A stack of six layers of electrons and holes

Fermions with the Coulomb interaction fill parallel planes, each with density 1/(πr_s²) and a neutralizing background in that plane, with no tunnelling. In Hartree units, we bound the ground-state energy per particle, ε, for d = 20, 40 and 80.

Layer | Height z | Charge | r_s | Flavours | Principal masses
1 | 0 | −1 | 30 | 4 | 1
2 | d | −1 | 60 | 2 | 1, 2
3 | 2d | −1 | 50 | 4 | 1, 4
4 | 3d | −1 | 40 | 2 | 0.5, 2
5 | 5d | 1 | 80 | 2 | 2, 18
6 | 7d | −1 | 60 | 6 | 1

Bounds on ε are rounded outwards (lower ones down, upper ones up). Gaps and the trial's gain come from the printed numbers.

A layer with ν flavours has kinetic energy at least t = 1/(ν m r_s²), and its Fermi sea has the exchange energy −8/(3π√ν r_s), with m the masses' geometric mean and exchange reduced by the ellipse. From above, each layer is independently a sea, a polarized sea or a crystal (a polarized determinant of Gaussians on a triangular lattice). Let x be its share of the particles.

Layer | Share x | t | Exchange | Best state | Kinetic | Potential
1 | 1600/4101 | 0.000278 | −0.0141 | crystal | 0.00308 | −0.03426
2 | 400/4101 | 0.0000982 | −0.00993 | crystal | 0.000939 | −0.01766
3 | 576/4101 | 0.0000500 | −0.00824 | crystal | 0.00113 | −0.02119
4 | 900/4101 | 0.000312 | −0.0146 | crystal | 0.00216 | −0.02569
5 | 225/4101 | 0.0000130 | −0.00697 | crystal | 0.000313 | −0.01347
6 | 400/4101 | 0.0000463 | −0.00578 | crystal | 0.00106 | −0.01751
So Σxt = 0.00020 and ε ≤ −0.0241.

From below (Onsager, Lieb–Narnhofer), smear each charge of layer i, and its background, over a ball of radius Rᵢ, and let zᵢⱼ be the layers' distances. By Newton's theorem that can only lower repulsion, and leaves attraction alone if Rᵢ + Rⱼ ≤ zᵢⱼ. The smeared energy is positive, once the self-energies 3x/(5R) are added. A sheet's potential is −2πn|z|, so unsmearing the backgrounds costs xᵢ⟨|zᵢⱼ + h − h′| − zᵢⱼ⟩/r_s,j² for each ordered pair of layers, h and h′ being heights in their balls. Within a layer that's 18xR/(35r_s²). For hollow shells 3/5 and 18/35 become 1/2 and 2/3.

d = 20 | 1 | 2 | 3 | 4 | 5 | 6
R | 29.8 | 30.8 | 32.7 | 26.2 | 13.8 | 26.2
R/r_s | 0.99 | 0.51 | 0.65 | 0.66 | 0.17 | 0.44
self-energy | 0.00786 | 0.00190 | 0.00258 | 0.00503 | 0.00239 | 0.00223
own background | 0.00664 | 0.00043 | 0.00094 | 0.00185 | 0.00006 | 0.00037
Opposite charges about touch for 4–5 (26.2 + 13.8 ≤ 40) and 5–6 (13.8 + 26.2 ≤ 40). The overlap 1–2 (29.8 + 30.8 > 20) costs 0.00063, 3–4 (32.7 + 26.2 > 20) costs 0.00048, 2–3 (30.8 + 32.7 > 20) costs 0.00026 and 1–3 (29.8 + 32.7 > 40) costs 0.00005. The remaining overlap 2–4 costs less than 0.00001. So ε ≥ 0.00020 − 0.02199 − 0.01029 − 0.00143, which certifies −0.0336.

d = 40 | 1 | 2 | 3 | 4 | 5 | 6
R | 32 | 42 | 42 | 40 | 38 | 42
R/r_s | 1.1 | 0.70 | 0.84 | 1.0 | 0.48 | 0.70
self-energy | 0.00732 | 0.00139 | 0.00201 | 0.00329 | 0.00087 | 0.00139
own background | 0.00713 | 0.00059 | 0.00121 | 0.00282 | 0.00017 | 0.00059
Opposite charges about touch for 4–5 (40 + 38 ≤ 80) and 5–6 (38 + 42 ≤ 80). The overlap 3–4 (42 + 40 > 40) costs 0.00021, 1–2 (32 + 42 > 40) costs 0.00014 and 2–3 (42 + 42 > 40) costs 0.00010. The remaining overlap 2–4 costs less than 0.00001. So ε ≥ 0.00020 − 0.01627 − 0.01251 − 0.00046, which certifies −0.0291.

d = 80 | 1 | 2 | 3 | 4 | 5 | 6
R | 32 | 62 | 53 | 43 | 86 | 65
R/r_s | 1.1 | 1.0 | 1.1 | 1.1 | 1.1 | 1.1
self-energy | 0.00732 | 0.00094 | 0.00159 | 0.00306 | 0.00038 | 0.00090
own background | 0.00713 | 0.00086 | 0.00153 | 0.00303 | 0.00038 | 0.00091
The overlap 2–3 (62 + 53 > 80) costs 0.00001. The remaining overlaps 1–2 and 3–4 together cost less than 0.00001. So ε ≥ 0.00020 − 0.01419 − 0.01384 − 0.00002, which certifies −0.0279.

ε ≥ | d = 20 | d = 40 | d = 80
equal shells | −0.0348 (R = 20) | −0.0307 (R = 30) | −0.0302 (R = 33)
unequal shells | −0.0337 | −0.0300 | −0.0290
unequal balls | −0.0336 | −0.0291 | −0.0279
best gap/0.0243, the trial's gain over Σxt | 39% | 21% | 16%